Four estimates tested against bounds for Rydberg atoms with blockade on a triangle with a tail

The bonds ⟨ij⟩ are 1–2, 1–3, 2–3, 3–4. Each atom is 0 or 1 (excited, at energy δ), and bonded atoms are never both excited. Each allowed flip has amplitude −g. On which side of the lowest eigenvalue E₀ do the usual estimates from three moments of a state φ fall?
  (a) g = 1; δ = −6; φ is built from a configuration of lowest energy
  (b) g = 1; δ = −3; φ is spread over all configurations
  (c) g = 2; δ = −1 on site 3 and 1 elsewhere; φ is spread over all configurations

Bounds are rounded outwards (lower ones down, upper ones up), while estimates and Ritz values are rounded to the nearest. Percentages come from the rounded numbers as printed.

(a) No off-diagonal element is positive, so by Perron–Frobenius some ground state is nonnegative and has every symmetry. Up to the site permutation (1 2), the amplitudes (with their weights) are ψ₁ on 0000 (1), ψ₂ on 1000 (2), ψ₃ on 0010 (1), ψ₄ on 0001 (1), ψ₅ on 1001 (2). The weight w counts the configurations that share an amplitude. H is symmetric for the squared norm Σ wψ², and ⟨H⟩ = Σ wψ(Hψ)/Σ wψ². On the amplitudes, H acts as
  (Hψ)₁ = −2ψ₂ − ψ₃ − ψ₄
  (Hψ)₂ = −ψ₁ − 6ψ₂ − ψ₅
  (Hψ)₃ = −ψ₁ − 6ψ₃
  (Hψ)₄ = −ψ₁ − 6ψ₄ − 2ψ₅
  (Hψ)₅ = −ψ₂ − ψ₄ − 12ψ₅

φ = (0, 0, 0, 0, 1) has Hφ = (0, −1, 0, −2, −12) and H²φ = (4, 18, 0, 36, 147). Its means of H, H² and H³ are −24/2, 294/2, −3636/2, so its energy is η = −12, with variance σ² = 3 and third central moment κ = 18. In the span of φ and Hφ, the Ritz values are η + y ± √(y² + σ²) with y = κ/(2σ²), here −9 ± √(9 + 3) ≈ −12.464, −5.536, and φ's squared overlap with the lower state is p = [1 + y/√(y² + σ²)]/2 ≈ 0.933.

For any positive ψ, the lowest level is a weighted average of the entry-by-entry ratios Hψ/ψ, as the overlap of ψ with that nonnegative ground state shows. So the least ratio is a lower bound (Barta), while ⟨H⟩ is an upper bound. ψ = (3, 8, 1, 15, 47) gives Hψ = (−32, −98, −9, −187, −587), with ratios of about −10.67, −12.25, −9, −12.47, −12.49. The least gives E₀ ≥ −587/47 ≥ −12.4894, and ⟨H⟩ = (−96 − 1568 − 9 − 2805 − 55178)/(9 + 128 + 1 + 225 + 4418) ≤ −12.4777.

Hence −12.4894 ≤ E₀ ≤ −12.4777, a gap of 2.4% of the trial energy's depth below the best unsymmetrized configuration (at −12). Numerically (uncertified) E₀ ≈ −12.4791, so the lower bound has 88% of the slack.

Set against that enclosure, the estimates from φ (with the Ritz values and p unrounded) are
  Weinstein, η − σ: −13.732, below E₀
  Temple, η − σ²/(β − η) with the upper Ritz value for β: −12.464, above E₀
  Davidson, which multiplies the lower Ritz value's gain on η by 2 − p: −12.495, below E₀
  connected moments, η − σ⁴/κ: −12.500, below E₀
Temple's formula has returned the lower Ritz value, an upper bound: it needs a β that is at most the second level.

(b) Now
  (Hψ)₁ = −2ψ₂ − ψ₃ − ψ₄
  (Hψ)₂ = −ψ₁ − 3ψ₂ − ψ₅
  (Hψ)₃ = −ψ₁ − 3ψ₃
  (Hψ)₄ = −ψ₁ − 3ψ₄ − 2ψ₅
  (Hψ)₅ = −ψ₂ − ψ₄ − 6ψ₅

φ = (1, 1, 1, 1, 1) has Hφ = (−4, −5, −4, −6, −8) and H²φ = (20, 27, 16, 38, 59). Its means of H, H² and H³ are −40/7, 246/7, −1586/7, so η = −40/7, with σ² = 122/49 and κ = 926/343. The Ritz values are −631/122 ± √(214369/729316 + 122/49) ≈ −6.841, −3.504, and p ≈ 0.662.

ψ = (7, 12, 2, 22, 39) gives Hψ = (−48, −82, −13, −151, −268), with ratios of about −6.86, −6.83, −6.5, −6.86, −6.87. The least gives E₀ ≥ −268/39 ≥ −6.8718, and ⟨H⟩ = (−336 − 1968 − 26 − 3322 − 20904)/(49 + 288 + 4 + 484 + 3042) = −8852/1289 ≤ −6.8673.

Hence −6.8718 ≤ E₀ ≤ −6.8673, a gap of 0.52% of the trial energy's depth below the best unsymmetrized configuration (at −6). Numerically E₀ ≈ −6.86741, so the lower bound has 98% of the slack.

Set against that enclosure, the estimates from φ (with the Ritz values and p unrounded) are
  Weinstein: −7.292, below E₀
  Temple: −6.841, above E₀
  Davidson: −7.221, below E₀
  connected moments: −8.010, below E₀

(c) Now
  (Hψ)₁ = −4ψ₂ − 2ψ₃ − 2ψ₄
  (Hψ)₂ = −2ψ₁ + ψ₂ − 2ψ₅
  (Hψ)₃ = −2ψ₁ − ψ₃
  (Hψ)₄ = −2ψ₁ + ψ₄ − 4ψ₅
  (Hψ)₅ = −2ψ₂ − 2ψ₄ + 2ψ₅

φ = (1, 1, 1, 1, 1) has Hφ = (−8, −3, −3, −5, −2) and H²φ = (28, 17, 19, 19, 12). Its means of H, H² and H³ are −26/7, 124/7, −526/7, so η = −26/7, with σ² = 192/49 and κ = 6778/343. The Ritz values are −229/192 ± √(11485321/1806336 + 192/49) ≈ −4.398, 2.013, and p ≈ 0.893.

ψ = (36, 18, 21, 23, 13) gives Hψ = (−160, −80, −93, −101, −56), with ratios of about −4.44, −4.44, −4.43, −4.39, −4.31. The least gives E₀ ≥ −40/9 ≥ −4.4445, and ⟨H⟩ = (−5760 − 2880 − 1953 − 2323 − 1456)/(1296 + 648 + 441 + 529 + 338) = −3593/813 ≤ −4.4194.

Hence −4.4445 ≤ E₀ ≤ −4.4194, a gap of 0.73% of the trial energy's depth below the best unsymmetrized configuration (at −1). Numerically E₀ ≈ −4.4198, so the lower bound has 98% of the slack.

Set against that enclosure, the estimates from φ (with the Ritz values and p unrounded) are
  Weinstein: −5.694, below E₀
  Temple: −4.398, above E₀
  Davidson: −4.471, below E₀
  connected moments: −4.491, below E₀